Dicke model of 50 + 20 + 2 qubits with a diamagnetic term

Qubits with Pauli matrices X, Y, Z form groups of N = 50, 20 and 2, and Σₛ sums over group s. They couple to an untruncated mode through q = a + a† and yₛ = ΣₛXᵢ/√Nₛ. In units of a's quantum,
H = a†a + 0.125Σ₁Zᵢ + Σ₂Zᵢ + 2Σ₃Zᵢ + 0.25q² + 0.5qy₁ + 0.4qy₂ + 0.2qy₃.
Enclose the ground energy E over all spin sectors, and ⟨q²⟩.

Bounds are rounded outwards (lower ones down, upper ones up), and product states' energies are rounded up. Gaps come from the printed numbers.

With |A|² = A†A, a†a = |a − a†|²/4 + q²/4 − 1/2, so the commuting coordinates x = (q, y₁, y₂, y₃) have the potential xᵀKx/4, with K = [2, 1, 0.8, 0.4; 1, 0, 0, 0; 0.8, 0, 0, 0; 0.4, 0, 0, 0]. The qubits' splittings are Δ = 0.25, 2, 4. If each group were an oscillator (Holstein–Primakoff), the squared frequencies would be the eigenvalues of diag(1, 0.25, 2, 4)(K + diag(0, 0.25, 2, 4)), so z⁴ − 22.0625z³ + 103.205z² − 106.34z − 9.44 = 0 and z ≈ −0.0821, 1.59, 4.51, 16.0. A negative root means that ⟨X⟩ = 0 is unstable at large N, so there is no estimate. A product state with ⟨X⟩ = 0.91, 0.328, 0.264, and each mode in its best Gaussian state, gives E ≤ −32.6581. Ritz's method on 1911 permutation-symmetric states about it gives E ≤ −32.7118, a gain of C ≈ 0.0537.

From below, subtract |A|²/4 for one operator A on each mode and each qubit, as if the ground state were a Gaussian in x.
For a: A = (a − a†) + 1.3649q + 0.7612y₁ + 0.2487y₂ + 0.077y₃. Its commutator leaves (1.3649 − 1)/2 = 0.18245.
For a qubit of group 1: A = −icY + 0.7764(X − y₁/√50) + (0.1075q + 0.0715y₁ − 0.0143y₂ − 0.0022y₃)/√50. Its own X has the weight 0.7764 + (0.0715 − 0.7764)/50 = 0.762302, so c = 0.25/0.762302 ≈ 0.32795 makes the commutator supply 0.125Z. In the sum over the group, Σ(X − y/√N)² = N − y² and its cross terms cancel, so the group costs 50(c² + 0.7764²)/4 ≤ 8.8794.
For a qubit of group 2: A = −icY + 1.4564(X − y₂/√20) + (0.3227q − 0.1314y₁ + 1.4348y₂ − 0.0044y₃)/√20. Its own X has the weight 1.4564 + (1.4348 − 1.4564)/20 = 1.45532, so c = 2/1.45532 ≈ 1.37427, and the cost is 20(c² + 1.4564²)/4 ≤ 20.0486.
For a qubit of group 3: A = −icY + 2.038(X − y₃/√2) + (0.1456q − 0.029y₁ − 0.0063y₂ + 2.0365y₃)/√2. Its own X has the weight 2.038 + (2.0365 − 2.038)/2 = 2.03725, so c = 4/2.03725 ≈ 1.96343, and the cost is 2(c² + 2.038²)/4 ≤ 4.0043.
Let W's rows be the linear forms in x that end each A. What is left of K is
K + diag(0, 0.7764², 1.4564², 2.038²) − WᵀW = [0.00015709, −0.00002295, −0.00000606, 0.00004468; −0.00002295, 0.00015231, 0.00006203, 0.00002524; −0.00000606, 0.00006203, 0.00035405, −0.00003829; 0.00004468, 0.00002524, −0.00003829, 0.00015855].
That is positive semidefinite, with the nonzero pivots 1.6e-4, 1.5e-4, 3.3e-4, 1.3e-4, so E ≥ 0.18245 − 8.8794 − 20.0486 − 4.0043 = −32.74985.

With more digits, and with parts of W left out:
restriction | lower bound | gap/C | time
no x in the mode's A (adiabatic) | −33.366 | 12 | 20 ms
W diagonal | −34.861 | 40 | 10 ms
no q in the qubits' A | −32.806 | 1.8 | 20 ms
no y in the mode's A | −33.349 | 12 | 20 ms
no restriction | −32.7467 | 0.65 | 20 ms

Re-optimized squares give H + 0.05q² ≥ −32.0598 and H − 0.05q² ≥ −33.6519. Subtracting E ≤ −32.7118 and dividing shows 13.04 ≤ ⟨q²⟩ ≤ 18.802 in the ground state, where a's vacuum has 1.

With one thing changed, and C taken afresh in each row:
change | product state's ⟨X⟩ | its energy | oscillator estimate | E | gap/C
mode–qubit couplings × 0.25 | 0, 0, 0 | −30.0428932 | −30.0522617 | [−30.0522566, −30.0522557] | 9.6e-5
× 0.5 | 0, 0, 0 | −30.042893 | −30.086056 | [−30.085857, −30.085828] | 6.8e-4
× 0.75 | 0.601, 0.118, 0.094 | −30.200 | unstable | [−30.316, −30.277] | 0.51
× 1.5 | 0.988, 0.704, 0.617 | −45.419 | unstable | [−45.500, −45.461] | 0.93
× 2 | 0.997, 0.886, 0.834 | −68.911 | unstable | [−68.981, −68.935] | 1.9
each N × 4 | 0.91, 0.328, 0.264 | −131.254 | unstable | [−131.342, −131.307] | 0.66
each N × 20 | 0.91, 0.328, 0.264 | −657.098 | unstable | [−657.187, −657.152] | 0.65